Moments of a positive wave function for a sextic potential in three dimensions

(a) A particle in three dimensions has H = −∇² + V with V = r⁶ − 2r⁴ − 10r² (ħ²/2m = 1). E₀ is its lowest energy with angular momentum ℓ = 2. Enclose E₀ by the method of Handy and Bessis, with no trial state.
(b) As in (a), with V = 4r⁶ − 4r⁴ − 10r².

Bounds are rounded outwards (lower ones down, upper ones up). Gaps and percentages come from the rounded numbers as printed.

(a) Writing ψ = r²Yf(r), with Y a spherical harmonic, makes f a radial function in 7 dimensions, with ∇²f = f″ + 6f′/r and weight r⁶.

The lowest eigenfunction f is positive, so μₙ = (r²ⁿ e^(r²/2 − r⁴/4), f) are moments of a positive measure; set μ₀ = 1. Moving H onto the test function gives Eμₙ = (H(r²ⁿ e^(r²/2 − r⁴/4)), f), which fixes each next moment.

Eμ₀ = −7μ₀ − 2μ₁ gives μ₁ = (−E − 7)/2. Now μ₁ ≥ 0, that is E ≤ −7.

Eμ₁ = −14μ₀ − 11μ₁ + 2μ₂ gives μ₂ = (−E² − 18E − 49)/4. By Cauchy–Schwarz, μ₀μ₂ − μ₁² ≥ 0, that is −E² − 16E − 49 ≥ 0. Its real zeros are near −11.8730 and −4.13. It is negative for E ≤ −11.88, so E₀ > −11.88.

Eμ₂ = −36μ₁ − 15μ₂ + 6μ₃ gives μ₃ = (−E³ − 33E² − 391E − 1239)/24. By Cauchy–Schwarz, μ₁μ₃ − μ₂² ≥ 0, that is −E⁴ − 34E³ − 322E² − 658E + 735 ≥ 0. Its real zeros are near −18.9, −11.5947, −4.25 and 0.788. It is negative on [−11.59, −7], so E₀ < −11.59.

Eμ₃ = −66μ₂ − 19μ₃ + 10μ₄ gives μ₄ = (−E⁴ − 52E³ − 1414E² − 15796E − 42945)/240. By Cauchy–Schwarz, μ₂μ₄ − μ₃² ≥ 0, that is −E⁶ − 60E⁵ − 1079E⁴ − 5016E³ + 8201E² − 101724E − 681345 ≥ 0. Its real zeros are near −30.0, −19.8, −11.8385 and −4.20. It is negative on [−11.88, −11.84], so E₀ > −11.84.

So −11.840 ≤ E₀ ≤ −11.590, a gap of 2.5% of the height above the bottom of the well (10.2). Numerically (uncertified) E₀ ≈ −11.7127. On the same scale the lower bounds −11.880 and −11.840 miss it by 1.6% and 1.2%, and the upper bounds −7.000 and −11.590 by 46% and 1.2%.

(b) The lowest eigenfunction f is positive, so μₙ = (r²ⁿ e^(r²/2 − r⁴/2), f) are moments of a positive measure; set μ₀ = 1. Moving H onto the test function gives Eμₙ = (H(r²ⁿ e^(r²/2 − r⁴/2)), f), which fixes each next moment.

Eμ₀ = 7μ₁ − 7μ₀ gives μ₁ = (E + 7)/7. Now μ₁ ≥ 0, that is E ≥ −7.

Eμ₁ = −14μ₀ − 11μ₁ + 15μ₂ gives μ₂ = (E² + 18E + 175)/105. By Cauchy–Schwarz, μ₀μ₂ − μ₁² ≥ 0, that is −4E² − 42E + 245 ≥ 0. Its real zeros are near −14.7 and 4.174. It is negative for E ≥ 4.2, so E₀ < 4.2.

Eμ₂ = −36μ₁ − 15μ₂ + 23μ₃ gives μ₃ = (E³ + 33E² + 985E + 6405)/2415. By Cauchy–Schwarz, μ₁μ₃ − μ₂² ≥ 0, that is −4E⁴ − 114E³ + 1369E² + 27300E − 15925 ≥ 0. Its real zeros are near −32.4, −13.1, 0.568 and 16.5. It is negative on [−7, 0.5], so E₀ > 0.5.

So 0.5 ≤ E₀ ≤ 4.2, a gap of 27% of the height above the bottom of the well (13.7). Numerically (uncertified) E₀ ≈ 2.75. On the same scale the lower bounds −7.0 and 0.5 miss it by 71% and 16%, and the upper by 11%.